Two proposed lower bounds for one electron and charges 2 and 3/2 at R = 1.2

In atomic units and in the continuum, h = −∇²/2 − 2/r₁ − 3/(2r₂), with the centres fixed 1.2 apart. E is its lowest level.
Test these claims.
(a) The 1s orbital of the first centre is that atom's exact ground state, so perturbing it to first order gives E ≥ −2 − (3/2)·(1 − 3.4·e^(−4.8))/1.2.
(b) exp(−2r₁ − 3r₂/2) has the local energy −25/8 − 3·cos θ, with θ the angle at the electron. Where r₁ = r₂ = 1.2, θ = 60°, and the electron is mostly closer, so E ≥ −25/8 − 3/2.

Final and intermediate bounds are rounded outwards (lower ones down, upper ones up) unless marked otherwise, with their coefficients and those of P rounded in the safe direction. The gap comes from the printed bounds.

1. A bound that holds. Put ξ = (r₁ + r₂)/1.2, η = (r₂ − r₁)/1.2, x = (1 − η)/2 and ψ = (ξ + c)^σ·e^(βη − pξ)P(x), with σ = 4.2/(2p) − 1. Then hψ/ψ + 2p²/1.2² = (GP/P − f)/(2r₁r₂), where y = 1/(ξ + c),
f = σ[2pc + σ + 1 − 2(p(c² − 1) + cσ)y + (σ − 1)(c² − 1)y²] and GP = x(1 − x)(4(p² − β²)P + 4βP′ − P″) + (1 − 2x)((2β − 0.6)P − P′).
By Barta's inequality, P > 0 and GP ≥ P·max f prove that h is at least −2p²/R², with R the distance between the centres. P comes from the power series, and a polynomial is nonnegative on [0, 1] if its coefficients' running sums are.
At p = 1.57, σ = 4.2/3.14 − 1 ≈ 0.33758, and c = 0.9 gives f ≤ 1.406 − 0.003y + 0.043y² ≤ 1.417 for 0 < y ≤ 1/1.9.
With β = 0.6, P = 1 − 0.817x + 1.073x² − 0.183x³ + 0.382x⁴ + 0.078x⁵ + 0.106x⁶ has GP − 1.417P = 0.000289x + 0.0015458x² − 0.001045x³ + 0.0072884x⁴ + 0.027748x⁵ + 2.3026396x⁶ − 1.4178512x⁷ − 0.8924776x⁸, with running sums 0, 0.000289, 0.0018348, 0.0007898, 0.0080782, 0.0358262, 2.3384658, 0.9206146, 0.028137.
So E ≥ −2·1.57²/1.2² ≥ −3.424.

2. A trial state. Take e^(−1.43ξ)Y with Y = 1 + 0.5η + 0.6η² + 0.1η³. The volume element is (ξ² − η²)dξ dη. So for charges Z₁ and Z₂ and a decay rate w in ξ, ⟨h⟩ = 2⟨w²(ξ² − 1) + (1 − η²)Y′²/Y² − R(Z₁ + Z₂)ξ − R(Z₁ − Z₂)η⟩/(R²⟨ξ² − η²⟩), with separate averages over ξ and η. The weight e^(−2.86ξ) on ξ > 1 gives ⟨ξ⟩ = 193/143 and ⟨ξ²⟩ = 39749/20449. Also
Y² = 1 + η + 1.45η² + 0.8η³ + 0.46η⁴ + 0.12η⁵ + 0.01η⁶ and (1 − η²)Y′² = 0.25 + 1.2η + 1.49η² − 0.48η³ − 1.65η⁴ − 0.72η⁵ − 0.09η⁶.
The weight Y² has mean 4139/2625 on |η| < 1, and gives ⟨η⟩ = 1340/4139, ⟨η²⟩ = 5435/12417 and ⟨(1 − η²)Y′²/Y²⟩ = 1060/4139. So
⟨h⟩ ≈ 2(1.43²·0.9438 + 0.25610 − 4.2·1.3497 − 0.6·0.32375)/(1.2²(1.9438 − 0.43771)), and ⟨h⟩ ≤ −3.390.

3. The claims.
(a) comes to −3.216 (rounded down), and is false: the trial state lies at least 0.174 below it. E is concave in the second charge, so its tangent is an upper bound.
(b) comes to −4.625. That's true, as E ≥ −3.424, but the argument fails. Barta's bound needs the least local energy anywhere, however unlikely the place. On the axis beyond either centre θ = 0, which gives −49/8.

Result: −3.424 ≤ E ≤ −3.39. The gap is 1.0% of the trial state's total binding, 3.39.